A particle in a convex heptagon

The vertices are A(0, 0), B(5, 0), C(7, 1), D(7, 6), E(2, 6), F(1, 5) and G(0, 1). Bound the lowest eigenvalue λ of the continuum −∇² with hard walls.

Bounds are rounded outwards (lower ones down, upper ones up), and mean energies are rounded up. Gaps and errors come from the printed bounds.

Each side has a linear function d that vanishes on it, and a point's distance from it is d/|∇d|.

side | function | length | value at (4, 3) | length/distance
AB | d₁ = y | 5 | 3 | 5/3
BC | d₂ = 2y + 5 − x | √5 | 7 | 5/7
CD | d₃ = 7 − x | 5 | 3 | 5/3
DE | d₄ = 6 − y | 5 | 3 | 5/3
EF | d₅ = x + 4 − y | √2 | 5 | 2/5
FG | d₆ = 4x + 1 − y | √17 | 14 | 17/14
GA | d₇ = x | 1 | 4 | 1/4

The area is S = 37.5, the perimeter P = 23.773, and the last column adds up to Q = 7.5786. As d₁ + d₄ = 6, the inradius is R ≤ 6/(1 + 1) ≤ 3.000. With j = 2.4048255… the first zero of J₀, the classical inequalities for convex regions give:

name | inequality | bound
Hersch | λ ≥ (π/2R)² | 0.2741
Makai | λ ≥ (πP/4S)² | 0.2479
Faber–Krahn | λ ≥ πj²/S | 0.4844
Pólya–Szegő | λ ≤ j²Q/2S | 0.5844
Pólya | λ ≤ (πP/2S)² | 0.9917

Next, |∇ψ|² = (∂yψ)² + (∂xψ)². The longest chords in these directions are 6×(0, 1) (between E and (2, 0)) and 7×(1, 0) (between G and C). On a chord t×v, the squared derivative along v costs at least π²/t², so λ ≥ π²(1/36 + 1/49) ≥ 0.4755.

Barta's bound is the infimum of −∇²φ/φ for a positive φ. With φ = d₁ d₃ d₄^0.9 d₅^0.1 d₆^0.8 d₇^0.2 that ratio is

0.09/d₄² + 0.18/d₅² + 2.72/d₆² + 0.16/d₇² + 1.8/(d₁d₄) + 0.2/(d₁d₅) + 1.6/(d₁d₆) + 0.2/(d₃d₅) + 6.4/(d₃d₆) + 0.4/(d₃d₇) − 0.18/(d₄d₅) − 1.44/(d₄d₆) − 0.8/(d₅d₆) − 0.04/(d₅d₇) − 1.28/(d₆d₇).

Exact Bernstein coefficients on 24 triangles show it to be at least 0.403. At (3.6, 3.3), where d = (3.3, 8, 3.4, 2.7, 4.3, 12.1, 3.6), it is 0.4042. This bound is below Faber–Krahn's.

Crouzeix–Raviart elements prove λ₂ ≥ 1.20, so Temple's bound is mean − variance/(1.20 − mean). The trial states are d₁d₂d₃d₄d₅d₆d₇ times a polynomial. The mean energy and variance below belong to the polynomial that is best for Temple, and Rayleigh's upper bound has its own.

degree | terms | mean | variance | Temple | Rayleigh | gap/Rayleigh | time
0 | 1 | 0.6540 | 0.21025 | 0.2689 | 0.6540 | 59% | 10 ms
1 | 3 | 0.6010 | 0.15325 | 0.3451 | 0.5786 | 40% | 10 ms
2 | 6 | 0.6591 | 0.1436 | 0.3936 | 0.5486 | 28% | 20 ms
4 | 15 | 0.67622 | 0.1308 | 0.4264 | 0.5293 | 19% | 20 ms
6 | 28 | 0.6690 | 0.12012 | 0.4427 | 0.5237 | 15% | 40 ms
8 | 45 | 0.6544 | 0.109012 | 0.4545 | 0.5219 | 13% | 50 ms

Lehmann–Goerisch with 896 quintic finite-element functions gives 0.5206840 ≤ λ ≤ 0.5206843. Measured from the latter, Temple's error at degree 8 is about 54 times Rayleigh's. At G, with 166.0°, ψ grows as r^1.08, but these polynomials as r².